The lowest band of a two-dimensional electron in a reversing magnetic field

H = −∂²/∂x² + (−i∂/∂y − A(x))² + V(x) acts in the continuum plane. The field B = A′ is 2 for x < 0, 1 for 0 < x < 1, −0.5 for 1 < x < 2.5 and 1 for x > 2.5, and A(0) = 0. V is 0.5 for 0 < x < 1, and otherwise 0. Enclose E, the bottom of the spectrum.

Bounds are rounded outwards (lower ones down, upper ones up), and the least values of G and the parabolas' minima are rounded down. Gaps come from the printed numbers.

Here A = 2x, x, −½x + 1.5 and x − 2.25 in turn. For ψ = e^(iky)f(x), the potential for f is (A − k)² + V, with lowest level E(k). The commutator of the two velocities gives H ≥ B + V ≥ −0.5. Keeping some kinetic energy, H ≥ −0.75∂²/∂x² + ½B + V, a potential with steps 1, 1, −0.25 and 0.5 whose spectrum starts above 0.329.

From above, take f = 9 + 16x − 4x² on −0.5 < x < 4.5, and 0 elsewhere.
x | ∫f² | ∫f′² | ∫Af² | ∫A²f²
−0.5 to 0 | 214/15 | 488/3 | −221/60 | 158/105
0 to 1 | 3863/15 | 448/3 | 4787/30 | 12259/105
1 to 2.5 | 4329/5 | 24 | 42237/80 | 201807/560
2.5 to 4.5 | 7936/15 | 992/3 | 6656/15 | 48752/105
The best k is ⟨A⟩ ≈ 0.6765, with energy 0.4000 + 0.5658 − 0.4577 + 0.0773 (the last from V), so E ≤ 0.586.

At k = 0.7, for any continuous F, expanding ∫(f′ + Ff)² ≥ 0 bounds E(k) by the least of G = F′ − F² + (A − 0.7)² + V.
x | F | G | least
below 0 | −1.2 + 1.6x | 0.65 + 1.04x + 1.44x² | 0.462
0 to 0.25 | −1.2 + 0.88x | 0.43 + 0.712x + 0.2256x² | 0.430
0.25 to 0.5 | −1.15 + 0.68x | 0.3475 + 0.164x + 0.5376x² | 0.422
0.5 to 0.75 | −1.07 + 0.52x | 0.3651 − 0.2872x + 0.7296x² | 0.403
0.75 to 1 | −0.95 + 0.36x | 0.4475 − 0.716x + 0.8704x² | 0.400
1 to 1.25 | −1.27 + 0.68x | −0.2929 + 0.9272x − 0.2124x² | 0.421
1.25 to 1.5 | −1.12 + 0.56x | −0.0544 + 0.4544x − 0.0636x² | 0.414
1.5 to 1.75 | −1 + 0.48x | 0.12 + 0.16x + 0.0196x² | 0.404
1.75 to 2 | −0.93 + 0.44x | 0.2151 + 0.0184x + 0.0564x² | 0.420
2 to 2.25 | −0.85 + 0.4x | 0.3175 − 0.12x + 0.09x² | 0.437
2.25 to 2.5 | −0.67 + 0.32x | 0.5111 − 0.3712x + 0.1476x² | 0.423
2.5 to 2.75 | −0.97 + 0.44x | 8.2016 − 5.0464x + 0.8064x² | 0.422
2.75 to 3 | −1.3 + 0.56x | 7.5725 − 4.444x + 0.6864x² | 0.418
3 to 3.25 | −1.42 + 0.6x | 7.2861 − 4.196x + 0.64x² | 0.409
3.25 to 3.5 | −1.42 + 0.6x | 7.2861 − 4.196x + 0.64x² | 0.408
3.5 to 3.75 | −1.28 + 0.56x | 7.6241 − 4.4664x + 0.6864x² | 0.400
3.75 to 4 | −0.83 + 0.44x | 8.4536 − 5.1696x + 0.8064x² | 0.407
above 4 | −3.07 + x | 0.2776 + 0.24x | 1.237
So E(0.7) ≥ 0.400, against an uncertified estimate of 0.487.

Outside −4 ≤ k ≤ 5, |A − k| ≥ 4 for 0 ≤ x ≤ 2.5. Any zero of A − k then has 2.5 magnetic lengths of uniform field on each side. Cut out with Neumann ends, that oscillator starts above 0.98|B|, and the potential is higher everywhere else, so E(k) ≥ 0.98. In between, E(k) − k² is a minimum of functions linear in k, so it's concave and lies above its chords. Fine step potentials bound E(k) at each node:
k | E(k) ≥ | parabola below E back to the last node (rounded) | its minimum
−4 | 1.999 | – | –
−2.5 | 1.996 | k² + 6.4980k + 11.9910 | 1.434 at −3.25
−1 | 1.872 | k² + 3.4173k + 4.2893 | 1.369 at −1.71
0.3 | 0.602 | k² − 0.2769k + 0.5951 | 0.575 at 0.14
0.7 | 0.486 | k² − 1.2900k + 0.8990 | 0.482 at 0.65
1 | 0.565 | k² − 1.4367k + 1.0017 | 0.485 at 0.72
1.9 | 0.971 | k² − 2.4489k + 2.0139 | 0.514 at 1.22
3 | 0.999 | k² − 4.8745k + 6.6226 | 0.682 at 2.44
4 | 0.999 | k² − 7.0000k + 12.9990 | 0.749 at 3.50
5 | 0.999 | k² − 9.0000k + 20.9990 | 0.749 at 4.50
The weakest stretch, 0.3 to 0.7, gives E ≥ 0.482.

Finite elements at k = 0.675 give E ≤ 0.486133. Adding nodes where the bound is weakest, with each E(k) bounded to five places:
nodes | weakest k | lower | gap/max abs(B) | seconds
2 | 0.56 | −19 | 9.7 | 0.8
4 | 2.95 | −3.3 | 1.9 | 1
7 | 4.00 | −0.01 | 0.25 | 2
11 | 0.67 | 0.48571 | 2.1e-4 | 4
12 | 0.68 | 0.486068 | 3.3e-5 | 4
With 12 nodes, the parabolas stay above the unrounded upper bound outside [0.6, 0.7], so any minimizing k lies there.

At k = 0.675, ⟨x⟩ ≈ 2.07, ⟨(A − k)²⟩ ≈ 0.140 and E″ ≈ 1.6, and the regions hold 0.0130, 0.1204, 0.5313 and 0.3353 of the state (uncertified). The band dips at least 0.513 below the bulk Landau level 1.